¹¹³I in the d5/2–g7/2 shell model with a quadrupole force

¹¹³I is modelled as three protons and ten neutrons outside an inert ¹⁰⁰Sn core, in the finite basis of the orbits 1d5/2 and 0g7/2 at ε = 0 and 0.2 MeV. They interact only through the force −0.04 MeV·(r₁r₂/b²)² P₂(cos θ₁₂) between distinct nucleons, for oscillator orbitals of length b. Bound the ground-state energy E, the lowest of 28,899 levels.

Bounds are rounded outwards (lower ones down, upper ones up). Gaps come from the printed numbers, and each set of other percentages is rounded to sum to 100%, counting any unlisted rest.

Diagonal elements of the interaction V, in MeV:
d5/2–d5/2, J = 0…5: −0.277, −0.182, −0.028, 0.115, 0.138, −0.099
d5/2–g7/2, J = 1…6: −0.250, −0.107, 0.021, 0.152, 0.114, −0.127 (T = 0) and −0.244, −0.123, 0.045, 0.125, 0.129, −0.104 (T = 1)
g7/2–g7/2, J = 0…7: −0.288, −0.233, −0.134, −0.014, 0.096, 0.151, 0.096, −0.134
Between J = 0 pairs in d5/2, g7/2, V ≈ [−0.277, −0.024; −0.024, −0.288].

Average over all determinants of protons (d5/2)³, neutrons (d5/2)⁶ (g7/2)⁴. Pair counts times means of the unrounded V, isospin 0 then 1, are 10.5·(−0.0395) + 25.5·0.0553 for d5/2–d5/2, 6·(−0.0034) + 30·0.0034 for d5/2–g7/2 and 6·0.0412 for g7/2–g7/2. With Σε = 0.8, this centroid gives E ≤ 2.13.

H is the sum over 78 pairs of V + (ε₁ + ε₂)/12, whose lowest eigenvalues, with their (J, T), are at least −0.292 (0, 1), −0.287 (1, 0), −0.240 (0, 1) and −0.228 (1, 1). So E ≥ 78·(−0.292) ≥ −22.78. By Sasaki's bound one pair state holds at most (13 − 1)/2 = 6 pairs, so filling the multiplets gives E ≥ 18·(−0.292) + 18·(−0.287) + 18·(−0.240) + 24·(−0.228) ≥ −20.22.

Minimizing ⟨H⟩ over two-body density matrices that obey necessary conditions gives a lower bound. Coupled to good angular momentum, the matrix has 43 entries, with ⟨T²⟩ ≥ 63/4. D, Q and G require ⟨O†O⟩ ≥ 0 for O = aa, a†a† and a†a, and T1 and T2 require ⟨O†O + OO†⟩ ≥ 0 for a†a†a† and a†a†a, in blocks labelled by the rank and isospin of O. Where a row's optimum clearly violates a block not yet imposed, one is named. The last row gives up isospin averaging, to fix exactly Z = 3 valence protons.
conditions | blocks, largest size | E ≥ | gap | violated eigenvalue | time
D | 14, 3 | −22.77 | 929% | G(1, 0): −8.4 | 10 ms
DQ | 28, 3 | −22.51 | 918% | G(1, 0): −5.5 | 30 ms
DG | 30, 4 | −4.80 | 186% | T2(1/2, 1/2): −0.35 | 50 ms
DQG | 44, 4 | −4.80 | 186% | T2(1/2, 1/2): −0.35 | 70 ms
+T1 | 63, 17 | −2.33 | 84% | T2(7/2, 1/2): −0.13 | 0.1 s
+T2 | 84, 49 | −1.61 | 55% | – | 0.4 s
+sharp Z | 88, 97 | −0.73 | 18% | – | 5 s
From above, Hartree–Fock (0.3 s) gives 0.16 and diagonalization (28,899 states, 2 s) gives −0.29. So −0.73 ≤ E ≤ −0.29 MeV, with the lower bound from the +sharp Z row, whose own certificate isn't printed. Gaps to that upper bound are shares of 2.42 MeV, the trial state's gain below the centroid.

In the trial state, the DQG certificate's squares make up its gap of 4.51 MeV (D 60%, G 40%). Of its 16 G blocks, these matter most. Listed, from unrounded values, are the lowest eigenvalue at the DQ optimum, the MeV lost if the block is dropped, its squares' value in the trial state, and the main transitions in its leading square (where that is well determined).
block | eigenvalue | loss | value | transitions
(1, 0) | −5.50 | 2.4 | 0.26 | 80% g7/2→d5/2, 12% d5/2→d5/2, 7% g7/2→g7/2
(3, 0) | −5.50 | 1.9 | 0.40 | 57% g7/2→g7/2, 28% d5/2→d5/2, 7% d5/2→g7/2
(1, 1) | −1.50 | 0.58 | 0.72 | 57% g7/2→g7/2, 41% d5/2→d5/2
(2, 0) | −5.14 | 0.42 | 0.20 | 50% g7/2→d5/2, 31% g7/2→g7/2, 10% d5/2→g7/2
(0, 0) | 5.69 | 0.24 | 0.08 | –
(2, 1) | −1.40 | 0.0065 | 0.05 | 35% d5/2→g7/2, 35% g7/2→d5/2, 29% d5/2→d5/2
(6, 0) | −5.14 | 0.0050 | 0.06 | 100% g7/2→g7/2

The orbits' occupations (uncertified), and the number of pairs in the fullest J = 0 isotriplet, with I the total spin:
optimum | d5/2 | g7/2 | pairs | ⟨I²⟩
DQ | 6.00 | 7.00 | 78.00 | −1790.3
DQG | 5.57 | 7.43 | 1.72 | 0.0
+T1 | 5.57 | 7.43 | 1.85 | 0.02
+T2 | 6.10 | 6.90 | 1.55 | 2.7
Hartree–Fock | 6.28 | 6.72 | 1.30 | 35.1
diagonalization | 6.26 | 6.74 | 1.62 | 15.8

With ⟨H⟩ ≤ −0.29 added, the last rung proves that the lowest state has, on average, 4.63 to 7.54 nucleons in d5/2 and 5.46 to 8.37 in g7/2. So d5/2 holds at least 1.46 fewer than the 9 of simple filling.